Free energy of the Ising antiferromagnet in a field on the hyperhoneycomb lattice

The infinite hyperhoneycomb lattice has sites A, B, C and D in each cell (x,y,z). The bonds are A–B, A–B(0,−1,0), A–D(0,0,−1), B–C, C–D, C–D(−1,0,0) and their translates, where a bare letter means cell 0. Each site has a spin + or −, and δᵢⱼ is 1 for equal spins and 0 otherwise, while uᵢ is 1 for + and 0 for −. The Boltzmann weight has a factor (2/5)^δᵢⱼ for each bond and 3^uᵢ for each site. Up to a shift of the energy's zero, that is H = −ΣJσᵢσⱼ − hΣσᵢ with βJ = −0.458 and βh = 0.549. Z sums these weights on a box of N sites with free boundaries. Bound p = lim (ln Z)/N, which is −βf per site.

Bounds are rounded outwards (lower ones down, upper ones up), and the gaps between them come from the printed numbers.

Give the states +, − independent probabilities (13/14, 1/14) on A and C; (2/9, 7/9) on B and D. By Gibbs–Bogoliubov, p is at least any state's entropy plus its mean log weight, here 0.3935 + (11/28) ln(2/5) + 0.5754 ln 3, so p ≥ 0.6656.

Order the sites by z, then y, then x, then letter, and write the weight as a product of one factor W per site, which depends on that site and on a few earlier ones, its shield. Summing over the last site turns its W into a number R(shield), and so on backwards, so each site multiplies Z by between min R and max R. Moving a positive factor from some sites in one W to their translates in another leaves p unchanged, and can make R more even. Each site is numbered 0, and its shield 1, 2, … is the first k of its list, but always includes those before the semicolon, with which it interacts.
A: B(0,−1,0), D(0,0,−1); D(−1,0,0), D(0,1,−1), D(0,2,−1), D(1,1,−1), D(0,−1,0), B(1,−1,0), D(1,0,−1), D(0,3,−1)
B: A; D(−1,0,0), D(0,1,−1), D(0,2,−1), D(1,1,−1), D(0,−1,0), B(1,−1,0), D(1,0,−1), D(0,3,−1), D(1,2,−1)
C: B, D(−1,0,0); D(0,−1,0), D(1,1,−1), B(1,−1,0), D(1,0,−1), D(1,−1,0), D(2,1,−1), D(1,2,−1), D(0,−2,0)
D: C; D(0,−1,0), D(1,1,−1), B(1,−1,0), D(1,0,−1), D(1,−1,0), D(2,1,−1), D(1,2,−1), D(0,−2,0), B(2,−1,0)

With nothing moved, only the sites that interact with site 0 matter.
A: W = (2/5)^(δ₀₁ + δ₀₂) · 3^u₀, so R(++) = 12/25 + 1 = 37/25, R(+−) = R(−+) = 6/5 + 2/5 = 8/5, R(−−) = 3 + 4/25 = 79/25.
B: W = (2/5)^δ₀₁ · 3^u₀, so R(+) = 6/5 + 1 = 11/5, R(−) = 3 + 2/5 = 17/5.
C: W = (2/5)^(δ₀₁ + δ₀₂) · 3^u₀, so R(++) = 12/25 + 1 = 37/25, R(+−) = R(−+) = 6/5 + 2/5 = 8/5, R(−−) = 3 + 4/25 = 79/25.
D: W = (2/5)^δ₀₁ · 3^u₀, so R(+) = 6/5 + 1 = 11/5, R(−) = 3 + 2/5 = 17/5.
Hence 37/25 × 11/5 × 37/25 × 11/5 ≤ e^(4p) ≤ 79/25 × 17/5 × 79/25 × 17/5, and 0.590 ≤ p ≤ 1.188.

At k = 1, move factors from 1 of A to 0 of B; 2 of A to 0 of D; 1 of B to 0 of A; 1 of C to 0 of B; 2 of C to 0 of D and 1 of D to 0 of C.
A: W = (2/5)^(δ₀₁ + δ₀₂) · 3^u₀ · (4/3)^(u₁ + u₂) · (4/5)^u₀, so R(++) = 0.68267 + 1.77778 ≈ 2.460, R(+−) = R(−+) = 1.280 + 0.533 = 1.813, R(−−) = 2.400 + 0.160 = 2.560.
B: W = (2/5)^δ₀₁ · 3^u₀ · (3/4)^(2u₀) · (5/4)^u₁, so R(+) = 27/32 + 5/4 = 67/32, R(−) = 27/16 + 2/5 = 167/80.
C: W = (2/5)^(δ₀₁ + δ₀₂) · 3^u₀ · (4/3)^(u₁ + u₂) · (4/5)^u₀, so R(++) = 0.68267 + 1.77778 ≈ 2.460, R(+−) = R(−+) = 1.280 + 0.533 = 1.813, R(−−) = 2.400 + 0.160 = 2.560.
D: W = (2/5)^δ₀₁ · 3^u₀ · (3/4)^(2u₀) · (5/4)^u₁, so R(+) = 27/32 + 5/4 = 67/32, R(−) = 27/16 + 2/5 = 167/80.
Hence, rounding outwards, 1.813 × 167/80 × 1.813 × 167/80 ≤ e^(4p) ≤ 2.560 × 67/32 × 2.560 × 67/32, and 0.665 ≤ p ≤ 0.840.

At k = 2, move factors from 1,2 of C to 0,2 of B; 1 of A to 0 of B; 2 of A to 0 of D; 1 of B to 0 of A; 2 of B to 0 of D; 1 of C to 0 of B; 2 of C to 0 of D and 1 of D to 0 of C.
A: W = (2/5)^(δ₀₁ + δ₀₂) · 3^u₀ · (11/8)^(u₁ + u₂) · (9/11)^u₀, so R(++) = 0.7425 + 1.8906 ≈ 2.633, R(+−) = R(−+) = 1.350 + 0.550 = 1.900, R(−−) = 2.455 + 0.160 = 2.615.
B: W = (2/5)^δ₀₁ · 3^u₀ · (11/8)^(−u₀ + δ₀₂) · (11/9)^u₁ · (15/16)^u₂ · (11/15)^u₀, so R(++) = 1.008 + 1.146 = 2.154, R(+−) = 0.782 + 1.681 = 2.463, R(−+) = 2.063 + 0.375 = 2.438, R(−−) = 1.600 + 0.550 = 2.150.
C: W = (2/5)^(δ₀₁ + δ₀₂) · 3^u₀ · (8/11)^δ₁₂ · (15/11)^(u₁ + u₂) · (4/5)^u₀, so R(++) = 0.5193 + 1.3524 ≈ 1.872, R(+−) = R(−+) = 1.3091 + 0.5455 ≈ 1.855, R(−−) = 1.7455 + 0.1164 ≈ 1.862.
D: W = (2/5)^δ₀₁ · 3^u₀ · (8/11)^u₀ · (16/15)^u₀ · (11/15)^u₀ · (5/4)^u₁, so R(++) = R(+−) = 64/75 + 5/4 = 631/300, R(−+) = R(−−) = 128/75 + 2/5 = 158/75.
Hence, rounding outwards, 1.900 × 2.150 × 1.854 × 631/300 ≤ e^(4p) ≤ 2.634 × 2.463 × 1.872 × 158/75, and 0.692 ≤ p ≤ 0.811.

At k = 3, move factors from 1,2 of A to 0,3 of B; 1,2 of C to 0,2 of B; 1 of A to 0 of B; 2 of A to 0 of D; 1 of B to 0 of A; 1 of C to 0 of B; 2 of C to 0 of D and 1 of D to 0 of C.
A: W = (2/5)^(δ₀₁ + δ₀₂) · 3^u₀ · (11/15)^δ₁₂ · (10/7)^(u₁ + u₂) · (16/17)^u₀, so R(+++) = R(++−) = 0.676 + 1.497 = 2.173, R(−−+) = R(−−−) = 2.071 + 0.117 = 2.188, and otherwise R = 2.185.
B: W = (2/5)^δ₀₁ · 3^u₀ · (15/11)^δ₀₃ · (11/8)^(−u₀ + δ₀₂) · (7/10)^u₀ · (17/16)^u₁, so R(+++) = 2.280, R(++−) = 2.341, R(+−+) = 2.346, R(+−−) = 2.641, R(−++) = 2.864 + 0.400 = 3.264, R(−+−) = 2.645, R(−−+) = 2.633, R(−−−) = 1.527 + 0.750 = 2.277.
C: W = (2/5)^(δ₀₁ + δ₀₂) · 3^u₀ · (8/11)^(−u₁ − u₂ + δ₁₂) · (5/6)^u₀, so R(−−+) = R(−−−) = 20/11 + 32/275 = 532/275, and otherwise R = 77/40.
D: W = (2/5)^δ₀₁ · 3^u₀ · (7/10)^u₀ · (8/11)^u₀ · (6/5)^u₁, so R(−++) = R(−+−) = R(−−+) = R(−−−) = 1.527 + 0.400 = 1.927, and otherwise R = 1.933.
Hence, rounding outwards, 2.172 × 2.277 × 77/40 × 1.927 ≤ e^(4p) ≤ 2.188 × 3.264 × 532/275 × 1.934, and 0.727 ≤ p ≤ 0.822.

Next, arbitrary moved factors are optimized for each side separately, the lower one by a local search. The upper bound is then the Markov entropy decomposition, which replaces the entropy per site by that of a site given its shield. Gaps are relative to Δ = p − 0.5552, the gain over uniformly random states, which is 0.199 at the midpoint of the best bounds.
k | shield states | p ≥ | p ≤ | gap/Δ | time
1 | 12 | 0.721 | 0.828 | 54% | 0.2 s
2 | 16 | 0.726 | 0.803 | 39% | 0.2 s
3 | 32 | 0.736 | 0.775 | 20% | 0.2 s
4 | 64 | 0.746 | 0.766 | 10% | 0.3 s
6 | 256 | 0.7513 | 0.7585 | 3.6% | 0.5 s
8 | 1,024 | 0.7519 | 0.7574 | 2.8% | 1 s
10 | 4,096 | 0.7528 | 0.7564 | 1.8% | 18 s

The Bethe approximation, 0.7543, is not excluded by the bounds. At k = 6, the upper bound is 1.188 with nothing moved, 0.8275 with one-site factors, 0.7611 with pairs and 0.7585 with triples, as with all factors.

The local distribution that attains the k = 10 upper bound has, uncertified, ⟨δᵢⱼ⟩ = 0.311 and ⟨uᵢ⟩ = 0.584, against 0.262 and 0.575 in the product state. With the weight 3^(uᵢ) changed to w^(uᵢ), the bounds on p are these.
w | product state ≥ | k = 6 ≥ | k = 6 ≤
3/2 | 0.285 | 0.363 | 0.374
2 | 0.438 | 0.5195 | 0.5288
5/2 | 0.562 | 0.6454 | 0.6536
3 | 0.665 | 0.7513 | 0.7585
4 | 0.834 | 0.9239 | 0.9295
5 | 0.971 | 1.0625 | 1.0669
8 | 1.278 | 1.3685 | 1.3708